Stretching zero-point energy of 2-iodo-1,3-butadiene

Consider the 9 bonds of 2-iodo-1,3-butadiene (SMILES C=CC(=C)I), with the dihedral C–C–C–C near 180°, leaving out all other motion: 1 is C–I (2.145 Å, a = 1.46 Å⁻¹); 2 is C–C (1.342 Å, a = 1.86 Å⁻¹); 3 is C–C (1.463 Å, a = 1.82 Å⁻¹); 4 is C–C (1.340 Å, a = 1.84 Å⁻¹); 5 is C–H (1.096 Å, a = 1.92 Å⁻¹); 6 is C–H (1.091 Å, a = 1.91 Å⁻¹); 7 is C–H (1.098 Å, a = 1.93 Å⁻¹); 8 is C–H (1.093 Å, a = 1.91 Å⁻¹); 9 is C–H (1.093 Å, a = 1.91 Å⁻¹). With Δrᵢ a bond's extension and aᵢ its Morse parameter, let xᵢ = aᵢΔrᵢ ∈ ℝ, pᵢ = −i∂/∂xᵢ and yᵢ = 1 − exp(−xᵢ). Wilson's kinetic matrix and B3LYP/def2-SVP force constants, rounded and without couplings under 0.4%, give symmetric matrices g and f. In cm⁻¹, H = p·gp + y·fy, with

p·gp = 3.28p₁² + 9.72p₂² + 9.31p₃² + 9.51p₄² + 66.8p₅² + 66.1(p₆² + p₈² + p₉²) + 67.5p₇² − 3.6(p₁p₂ + p₁p₃) − 5.2(p₂p₃ + p₄p₈) − 4.9p₂p₅ − 5.5p₂p₆ − 5.9p₃p₄ − 3.8p₃p₇ − 4.8(p₄p₇ + p₅p₆) − 5p₄p₉ − 4.7p₈p₉,
y·fy = 26300y₁² + 68700y₂² + 40900y₃² + 71700y₄² + 37700y₅² + 39500y₆² + 36500y₇² + 38900y₈² + 39000y₉² + 5900y₁y₂ + 4500y₁y₃ + 6900y₂y₃ − 2200y₂y₄ + 970y₂y₅ + 450y₂y₆ + 7800y₃y₄ + 910y₃y₇ − 760y₃y₈ + 1200y₄y₇ + 1000y₄y₈ + 640y₄y₉.

Bound its lowest eigenvalue E. All claims are about this model, not about experiment.

Bounds, including any figure marked "at least", are rounded outwards (lower ones down, upper ones up); within lower bounds, ε and d·η/2 are rounded up, and the bonds' energies down. The percentages below come from the printed numbers.

Uncoupled, each bond would be a Morse oscillator with energy √(gᵢᵢfᵢᵢ) − gᵢᵢ/4, in all 292.887 + 814.738 + 614.745 + 823.375 + 1570.234 + 1599.318 + 1552.759 + 1586.999 + 1589.059 = 10444.114. Since |2gᵢⱼpᵢpⱼ| ≤ ε(gᵢᵢpᵢ² + gⱼⱼpⱼ²) for ε = |gᵢⱼ|/√(gᵢᵢgⱼⱼ), and likewise for f, paying for the cross terms leaves the shares (0.355, 0.201, 0.01, 0.387, 0.866, 0.854, 0.829, 0.86, 0.864) of the gᵢᵢ and (0.861, 0.833, 0.77, 0.882, 0.99, 0.995, 0.976, 0.98, 0.993) of the fᵢᵢ. So E ≥ 162.08 + 333.88 + 54.12 + 481.51 + 1454.92 + 1475.38 + 1397.89 + 1457.89 + 1472.9 = 8290.57, and with one quantum in bond 3 the next level is at least 8398.68.

Completing a square with any vector field F(x) gives p·gp ≥ div F − F·g⁻¹F. Take F = N(y − η) for a matrix N with diagonal d, so that div F = Σdᵢ(1 − yᵢ), and put η = f⁻¹d/2. What remains is a quadratic form, and

E ≥ tr N − d·η/2 whenever f − Nᵀg⁻¹N ⪰ 0.

For N = diag(115.2, 439.8, 262.8, 496.3, 1482.8, 1499, 1441.9, 1495.2, 1501.6) that matrix has the pivots 20400, 39600, 28100, 38200, 3800, 2750, 3070, 3070, 5.04, and E ≥ 8734.6 − 73.54. The choice N = √(gf) makes the matrix vanish. Its trace is half the sum of the harmonic frequencies 473.9, 1083.6, 1625.2, 1673.7, 3141.1, 3145.8, 3162.0, 3265.7, 3268.1, which before their rounding is at least 10419.54. It has d = (262.70, 797.40, 578.80, 806.63, 1585.57, 1614.34, 1567.90, 1601.99, 1604.22) and η = (0.00391, 0.00520, 0.00590, 0.00497, 0.0210, 0.0204, 0.0213, 0.0206, 0.0205), whose unrounded values give d·η/2 ≤ 89.06.

From above, take the product of exp(−bᵢ(1 − mᵢ)xᵢ + bᵢyᵢ), with b = (89.54, 84.07, 66.28, 86.83, 23.76, 24.45, 23.25, 24.26, 24.29) and means ⟨y⟩ = m = (0.00445, 0.00531, 0.00632, 0.00508, 0.021, 0.0204, 0.0213, 0.0206, 0.0205). Its energy is 5178.05 (kinetic) + 5177.76 (variances) + 89.63 (m·fm). Ritz's method multiplies it by polynomials in y. Each distance below is to the best opposite bound, 10330.48 or 10330.97, relative to the anharmonic correction 89.06.

method | bound | distance | time
N diagonal | ≥ 8661.06 | 1880% | 40 ms
N on bonds that meet (33 entries) | ≥ 10286.0 | 50% | 70 ms
N full (81 entries) | ≥ 10330.48 | 0.55% | 70 ms
degree 0 (1 function) | ≤ 10445.5 | 129% | 60 ms
degree 2 (55 functions) | ≤ 10342.4 | 13% | 70 ms
degree 4 (715 functions) | ≤ 10332.2 | 1.9% | 100 ms
degree 6 (5005 functions) | ≤ 10330.97 | 0.55% | 400 ms

Temple's inequality cannot start, since 8398.68 is 1930 below the trial energy. So 10330.48 ≤ E ≤ 10330.97 for 2-iodo-1,3-butadiene, and the uncoupled value is too high by at least 110.

Forcing some entries of N to zero, and maximizing its trace again, shows what the 5 kinds of pair with the largest |NᵢⱼNⱼᵢ| are worth; the loss is the fall in the lower bound. Couplings are relative to the geometric mean of the diagonal, and the correlation of the y's is the Ritz state's.

pairs | bonds | in g | in f | correlation | loss
(3,4) | C–C, C–C | −0.314 | 0.072 | −0.201 | 160
(2,3) | C–C, C–C | −0.273 | 0.065 | −0.175 | 150
(1,3) | C–I, C–C | −0.326 | 0.069 | −0.218 | 140
(2,6) | C–C, C–H | −0.108 | 0.004 | −0.054 | 92
(1,2) | C–I, C–C | −0.319 | 0.069 | −0.190 | 150

For other masses, recalculate the full N, and the Ritz value at degree 6 with b and m adapted to the new g. A deuteron on bond 5 makes g₅₅ = 35.99 and 9913.56 ≤ E ≤ 9914.07. A deuteron on bond 6 makes g₆₆ = 35.61 and 9905.25 ≤ E ≤ 9905.76. A deuteron on bond 7 makes g₇₇ = 36.37 and 9916.78 ≤ E ≤ 9917.31. A deuteron on bond 8 makes g₈₈ = 35.61 and 9908.88 ≤ E ≤ 9909.38. A deuteron on bond 9 makes g₉₉ = 35.61 and 9908.50 ≤ E ≤ 9909.01. In this model deuterium therefore prefers bond 6 (C–H), by at least 2.7 cm⁻¹.

Gaps and ratios use the printed bounds unless stated. Intermediate decimals and uncertified values are each rounded from full precision. The final lower bound is that of the full N, kept to eight decimals.